Partition function of an Ising spin glass on a 2×3×3 cubic block

Spins σ = ±1 on sites a to r have H = −ΣJσσ′ over 33 bonds.
J = 1: ab, ac, bh, ci, df, ef, fl, gh, gm, hj, ij, ik, io, jl, jp, kq, lr, mn, mo, np, oq, pr
J = −1: ag, bd, cd, ce, dj, ek, gi, hn, kl, op, qr
Bound ln Z at kT = 2.

Bounds are rounded outwards (lower ones down, upper ones up), and the gaps between them come from the printed numbers.

As a trial state, keep only the tree ac, ag, bd, cd, ce, ci, dj, ef, ek, hj, hn, kl, kq, mn, oq, pr, qr. Correlations multiply along it, with t = tanh(1/2) = 0.4621, so the other bonds' J⟨σσ⟩ are: ab via cd, t³; bh via dj, t³; df via ce, t³; fl via ek, t³; gh via acdj, −t⁵; gi via ac, t³; gm via acdjhn, t⁷; ij via cd, t³; ik via ce, t³; io via cekq, t⁵; jl via dcek, −t⁵; jp via dcekqr, −t⁷; lr via kq, t³; mo via nhjdcekq, −t⁹; np via hjdcekqr, t⁹; op via qr, t³. Gibbs–Bogoliubov adds (9t³ − t⁵)/T to 18 ln 2 + 17 ln cosh(1/2), so ln Z ≥ 14.952. Retuning the tree's correlations gives 15.476, with ci moving most, to 0.91.

If a random tree contains each bond with probability ρ, then H is the mean of tree models with couplings J/ρ, and convexity bounds ln Z from above. With the two trees
ac, ag, bh, cd, ef, ek, gh, gm, ij, ik, jl, jp, kq, lr, mn, np, oq
ab, bd, ce, ci, df, dj, fl, gi, hj, hn, io, kl, lr, mo, op, pr, qr
equally likely, ln Z ≤ 18 ln 2 + 16 ln cosh(1) + ln cosh(1/2) ≤ 19.538. Over all 49,766,400 spanning trees, ρ is the effective resistance: 2/5 on ij; 331/720 on ci, dj, gi, hj, ik, io, jl, jp; 17/36 on cd, gh, kl, op; about 0.55 on ac, ag, bd, bh, ce, df, ek, fl, gm, hn, kq, lr, mo, np, oq, pr; 407/720 on ab, ef, mn, qr. The unrounded values give 19.504.

Any n sites can hold Σρ ≤ n − 1, and within that limit the best ρ evens out |J|/ρ. The densest part is the whole graph, with Σ|J| = 33 for 17 tree bonds. So ln Z ≤ 18 ln 2 + 17 ln cosh(33/34) ≤ 19.474, whatever the signs.

Splitting Z by the relative signs of some spins merges them into one, which feels the sum of their fields. Each line bounds one branch's ln Z with its own best ρ, after any constant ΣJσσ′/T among the merged spins.
f = j: field e + h + i + 2l + p; 17 ln 2 + ln cosh(1) + 15 ln cosh(29/30) ≤ 18.3468
f = −j: field 2d + e − h − i − p; 17 ln 2 + ln cosh(1) + 15 ln cosh(29/30) ≤ 18.3468
f = j = g: field −a + e + 2h + 2l + m + p; 16 ln 2 + 2 ln cosh(1) + 13 ln cosh(25/26) ≤ 17.2204
f = j = −g: field a + e + 2i + 2l − m + p; 16 ln 2 + 12 ln cosh(1) + 3 ln cosh(5/6) ≤ 17.2354
f = −j = g: field −a + 2d + e − 2i + m − p; 16 ln 2 + 7 ln cosh(1) + 8 ln cosh(15/16) ≤ 17.2231
f = −j = −g: field a + 2d + e − 2h − m − p; 16 ln 2 + 6 ln cosh(1) + 9 ln cosh(17/18) ≤ 17.2223
f = j = g = n: field −a + e + h + 2l + 2m + 2p; 15 ln 2 + 11 ln cosh(1) + 3 ln cosh(5/6) ≤ 16.109
f = j = g = −n: field −a + e + 3h + 2l; 15 ln 2 + ln cosh(3/2) + ln cosh(1) + 11 ln cosh(19/22) + ln cosh(1/2) ≤ 15.482
f = j = −g = n: field a + e − h + 2i + 2l + 2p; 15 ln 2 + 7 ln cosh(15/14) + 3 ln cosh(1) + 3 ln cosh(5/6) + ln cosh(1/2) ≤ 16.183
f = j = −g = −n: field a + e + h + 2i + 2l − 2m; 15 ln 2 + 11 ln cosh(1) + 3 ln cosh(5/6) ≤ 16.109
f = −j = g = n: field −a + 2d + e − h − 2i + 2m; 15 ln 2 + 11 ln cosh(1) + 3 ln cosh(5/6) ≤ 16.109
f = −j = g = −n: field −a + 2d + e + h − 2i − 2p; 15 ln 2 + 13 ln cosh(1) + ln cosh(1/2) ≤ 16.157
f = −j = −g = n: field a + 2d + e − 3h; 15 ln 2 + ln cosh(3/2) + 5 ln cosh(1) + 7 ln cosh(11/14) + ln cosh(1/2) ≤ 15.511
f = −j = −g = −n: field a + 2d + e − h − 2m − 2p; 15 ln 2 + 4 ln cosh(1) + 10 ln cosh(19/20) ≤ 16.095
The table sums Z over these branches and those of further splits, giving each its own retuned tree for the lower bound. The spins are picked greedily for the upper bound, in an untimed search. Gaps are relative to ln Z − 18 ln 2, which by enumeration is 4.057.
spins merged | ln Z ≥ | ln Z ≤ | gap | time
fj | 15.551 | 19.040 | 86% | 0.2 s
fjg | 15.871 | 18.612 | 68% | 0.4 s
fjgn | 15.944 | 18.083 | 53% | 0.7 s
fjgnc | 16.148 | 17.701 | 38% | 1 s
fjgnco | 16.270 | 17.335 | 26% | 2 s
fjgncok | 16.362 | 16.994 | 16% | 3 s
fjgncokb | 16.449 | 16.730 | 6.9% | 5 s

Of 20 rings of 4 bonds, 9 are frustrated. Enumeration gives the levels −25 (×2), −23 (×10), −21 (×50), −19 (×158), … and ln Z = 16.534. Bethe's choice ρ = 1 gives 16.440, which the bounds already show to be too low. At other temperatures, without branching, ln Z is bounded as follows.
T | tree ≥ | exact | reweighted ≤
8 | 12.61 | 12.73 | 12.98
4 | 13.04 | 13.51 | 14.41
1 | 26.22 | 26.59 | 34.04
1/2 | 50.73 | 50.79 | 66.71